Temple's bound by hand for the lowest S level of charges −1, −1, +3 with masses 5, 1, 45

Particles 1, 2 and 3 have charges −1, −1, +3 and masses 5, 1, 45, and move in continuous space. With ħ = 1,
H = p₁²/10 + p₂²/2 + p₃²/90 − 3/r₁ − 3/r₂ + 1/r₁₂,
where r₁ and r₂ are measured from particle 3 and p₃ = −p₁ − p₂.
The S sector has L = 0 and even parity. Its continuum starts at E∞ = −20.25, the 1s energy of the pair (1, 3), whose reduced mass is 4.5. Enclose its lowest level E₁ with a single exponential, relative to the binding energy B = E∞ − E₁.

Bounds are rounded outwards (lower ones down, upper ones up). Gaps and the final percentages come from the printed numbers.

Removing the recoil. Particle 3's kinetic energy and a share of particle 1's attraction form a hydrogenic problem, so p₃²/90 − 0.3/r₁ ≥ −45 × 0.3²/2. That leaves an atom with a fixed centre:
H ≥ H′ = p₁²/10 + p₂²/2 − 2.7/r₁ − 3/r₂ + 1/r₁₂ − 2.025

The next level. Removing the positive term 1/r₁₂ lowers the first levels to −24.75 (1s1s), −21.375 (1s2s) and −20.75 (1s3s). On 1s1s and 1s2s, r₁₂ has the matrix D ≈ [0.5157, −0.1831; −0.1831, 2.004], and by Cauchy–Schwarz 1/r₁₂ is at least the operator that is D⁻¹ on them and 0 elsewhere (Bazley's projection). Adding D⁻¹ to their energies gives [−22.74587, 0.18311; 0.18311, −20.85927], with eigenvalues −22.763 and −20.842. 1s3s and the higher states stay put, so, rounding down, E₂ ≥ −20.85. With no level in between, (H − E₁)(H + 20.85) ≥ 0, which is Temple's E₁ ≥ ⟨H⟩ − σ²/(−20.85 − ⟨H⟩) for a state with ⟨H⟩ < −20.85 and variance σ².

An uncorrelated function. Take φ = exp(−13.5r₁ − 2r₂), with θᵢ the angle at particle i:
Hφ/φ = −4013/180 − 43/(45r₂) + 1/r₁₂ − 0.6 cos θ₃.
Here ⟨1/r₂⟩ = 2, ⟨1/r₁₂⟩ = 57726/29791 and ⟨cos θ₃⟩ = 0, so ⟨H⟩ ≈ −22.2944 − 1.9111 + 1.9377 = −22.2678, which rounds up to −22.267. Also ⟨1/r₁₂²⟩ ≈ 7.1132, ⟨1/r₂²⟩ = 8, ⟨1/(r₂r₁₂)⟩ = 6264/961, ⟨cos² θ₃⟩ = 1/3 and ⟨cos θ₃/r₁₂⟩ = 5832/29791. The covariances of 1/r₂, 1/r₁₂ and cos θ₃ are
[4.000, 2.643, 0; 2.643, 3.359, 0.1958; 0, 0.1958, 0.3333].
Weighted by the coefficients in Hφ/φ, the diagonal gives 3.652 + 3.359 + 0.120 and the cross terms −5.286, so σ² ≈ 1.845. Subtracting 1.845/1.417 gives −23.570 ≤ E₁ ≤ −22.267.

A correlated function. Take φ = exp(−13.5r₁ − 2.4r₂ + 0.3r₁₂):
Hφ/φ = −23.248 − 41/(75r₂) + 0.64/r₁₂ + 0.81 cos θ₁ + 0.72 cos θ₂ − 0.72 cos θ₃.
Here ⟨1/r₂⟩ ≈ 2.1102, ⟨1/r₁₂⟩ ≈ 2.0187, ⟨cos θ₁⟩ = 3011/17531, ⟨cos θ₂⟩ ≈ 0.96611 and ⟨cos θ₃⟩ ≈ −0.021469, so ⟨H⟩ ≈ −23.24800 − 1.15358 + 1.29197 + 0.13912 + 0.69560 + 0.01546 = −22.25943, which rounds up to −22.259. The covariances of 1/r₂, 1/r₁₂, cos θ₁, cos θ₂ and cos θ₃ are
[4.528, 2.853, 0.2113, −0.1249, 0.002775; 2.853, 3.562, −0.01900, −0.1069, 0.2113; 0.2113, −0.01900, 0.3252, −0.007915, −0.3121; −0.1249, −0.1069, −0.007915, 0.01126, −0.009251; 0.002775, 0.2113, −0.3121, −0.009251, 0.3324].
Weighted by the coefficients in Hφ/φ, the diagonal gives 1.3532 + 1.4590 + 0.2134 + 0.0058 + 0.1723 and the cross terms −2.0315, so σ² ≈ 1.172. Subtracting 1.172/1.409 gives −23.091 ≤ E₁ ≤ −22.259.

For scale, a separate calculation with 111 Hylleraas terms gives −22.27891 ≤ E₁ ≤ −22.27868, whose upper end gives B ≈ 2.03. These are several choices of exp(−αr₁ − βr₂ + γr₁₂), some tuned on a coarse grid:
choice | α, β, γ | E₁ ≤ | σ² | E₁ ≥ | gap/B
hydrogenic | 13.5, 2.9347…, 0 | −21.887 | 6.12 | −27.79 | 2.9
tuned for ⟨H⟩ at γ = 0 | 13.5, 2, 0 | −22.267 | 1.845 | −23.570 | 0.64
tuned for Temple at γ = 0 | 13.5, 2, 0 | −22.267 | 1.845 | −23.570 | 0.64
tuned for ⟨H⟩ | 13.5, 2, 0 | −22.267 | 1.845 | −23.570 | 0.64
tuned for Temple | 13.5, 2.4, 0.3 | −22.259 | 1.172 | −23.091 | 0.41
exact cusps | 13.5, 2.9347…, 5/6 | −22.1817 | 3.1178 | −24.523 | 1.2

One more term, ψ = (1 + t f) exp(−13.5r₁ − 2.4r₂ + 0.3r₁₂), with t chosen for the lower bound:
f | t | E₁ ≤ | σ² | E₁ ≥ | gap/B
r₁₂² | −0.11 | −22.238 | 1.025 | −22.977 | 0.36
r₁r₂ cos θ₃ | 0.43 | −22.272 | 0.741 | −22.794 | 0.26
r₂² | 0.4 | −22.171 | 1.0396 | −22.958 | 0.39
The table leaves out f = r₁₂, (r₁ − r₂)², r₁r₂, r₁, r₂ and (r₁₂ − r₂), each of which removes under 3% of the lower bound's error. For f = r₁r₂ cos θ₃, in Lehmann's form, E₁ ≥ −20.85 + ‖(H + 20.85)ψ‖²/⟨ψ|H + 20.85|ψ⟩ ≈ −20.85 − (3.1585 − 1.8534t + 2.1637t²)/(1.4094 + 0.060111t − 0.078507t²), which at t = 0.43 is at least −22.794.

Measured from −22.27868, that function's upper bound is 0.33% of B higher and its lower bound 25% lower, against 120% without repulsion. Bazley's small matrix itself gives E₁ ≥ −22.77, which is 24% lower, and so beats every Temple bound from these one- and two-term functions.